Frustrating spins 1/2 and 3/2 on an 11-site fragment of the triangular lattice

Sites 1, 6, 11 have spin s = 3/2; sites 2, 3, 4, 5, 7, 8, 9, 10 have spin s = 1/2. H = Σ J Sᵢ·Sⱼ over 18 bonds:
J = 4 on 3–4, 4–7, 5–8, 8–9
J = 1 on 1–4, 2–6, 3–6, 5–6, 6–7, 6–9, 6–10, 8–11
J = x on 2–3, 2–5, 3–7, 5–9, 7–10, 9–10
As x rises from 0, bound the first point x* at which the ground state's total spin changes.

Bounds are rounded outwards (lower ones down, upper ones up), and the intercepts and slopes of the states' lines are rounded up. Percentages come from the printed bounds.

Write H = A + xB. For x ≤ 0, Lieb–Mattis applies to the sublattices {1,2,3,5,7,9,10,11} and {4,6,8}, of spins 2×3/2 + 6×1/2 = 6 and 2×1/2 + 3/2 = 5/2, so S = 7/2. Let E be the lowest energy with S = 7/2, and F that of the other 8 sectors. Certified diagonalization (0.3 s) gives, at x = 0:
S | multiplets | energy ≥ | slope ⟨B⟩ ≤
1/2 | 374 | −13.739 | 1.263
3/2 | 604 | −13.884 | 1.291
5/2 | 628 | −14.039 | 1.317
7/2 | 492 | −14.199 | 1.343
9/2 | 300 | −12.294 | 1.311
11/2 | 140 | −9.391 | 1.262
13/2 | 47 | −5.366 | 1.200
The 2 sectors left out have energy ≥ 2.200.

Split B into solvable pieces, with S(…) summing spins:
  0.5 S₂·S(3,5) ≥ −0.5×(1/2)×(1 + 1) = −0.5; likewise S₁₀·S(7,9)
  0.5 S₃·S(2,7) ≥ −0.5×(1/2)×(1 + 1) = −0.5; likewise S₅·S(2,9), S₇·S(3,10) and S₉·S(5,10)
Pairs in several pieces get their full J: 2×0.5 = 1 on 2–3, 3–7 (and pairs equivalent by symmetry). So B ≥ −2×0.5 − 4×0.5 = −3. By Weyl, F ≥ −14.039 − 3x while E's state at x = 0 gives E ≤ −14.198 + 1.343x, so x* ≥ 0.159/4.343 ≥ 0.0366.

E and F are concave, so they lie above their chords and below their states' lines ⟨A⟩ + x⟨B⟩. The spin holds while one of E's lines is under F's chords, and has changed once one of F's lines is under E's chords. A coarse scan first finds the spin changed at x = 1.5, so start there.
x = 1.5: E ≥ −12.236 with line −14.131 + 1.264x, and F ≥ −12.487 (S = 5/2) with line −12.535 + 0.033x.
  −14.198 + 1.343x minus F's chord is −0.159 at 0 and 0.3035 at 1.5, so x* ≥ 1.5×0.159/0.4625 ≥ 0.51.
  −12.535 + 0.033x minus E's chord is 1.664 at 0 and −0.2495 at 1.5, so x* ≤ 1.5×1.664/1.9135 ≤ 1.31.
x = 1: E ≥ −12.878 with line −14.174 + 1.298x, and F ≥ −12.749 (S = 5/2) with line −14.007 + 1.259x.
  [0, 1] is safe: at worst, at 1, −12.876 < −12.749.
  −14.174 + 1.298x minus F's chord is −0.127 at 1 and 0.26 at 1.5, so x* ≥ 1 + 0.5×0.127/0.387 ≥ 1.16.
x = 1.2: E ≥ −12.619 with line −14.161 + 1.286x, and F ≥ −12.537 (S = 5/2) with line −12.905 + 0.308x.
  [1, 1.2] is safe: at worst, at 1.2, −12.617 < −12.537.
  −14.161 + 1.286x minus F's chord is −0.0808 at 1.2 and 0.255 at 1.5, so x* ≥ 1.2 + 0.3×0.0808/0.3358 ≥ 1.272.
  −12.905 + 0.308x minus E's chord is 0.0836 at 1.2 and −0.207 at 1.5, so x* ≤ 1.2 + 0.3×0.0836/0.2906 ≤ 1.287.
x = 1.29: E ≥ −12.5032 with line −14.1542 + 1.28x, and F ≥ −12.5129 (S = 5/2) with line −12.7969 + 0.2203x.
  −14.1542 + 1.28x minus F's chord is −0.0812 at 1.2 and 0.0099 at 1.29, so x* ≥ 1.2 + 0.09×0.0812/0.0911 ≥ 1.2802.
  −12.7969 + 0.2203x minus E's chord is 0.08646 at 1.2 and −0.009513 at 1.29, so x* ≤ 1.2 + 0.09×0.08646/0.095973 ≤ 1.2811.

So 1.2802 ≤ x* ≤ 1.2811. The width is 0.070% of the lower end, and Weyl's bound reached 2.9% of that end. To first order in x, S = 1/2 would cross at (−13.739 + 14.199)/(1.343 − 1.263) ≈ 5.75. Classical spins start to cant near 1.00. Further diagonalization finds a ground state with S = 5/2 at x = 1.29, 1.5 and 2; S = 3/2 at x = 3, 5 and 10.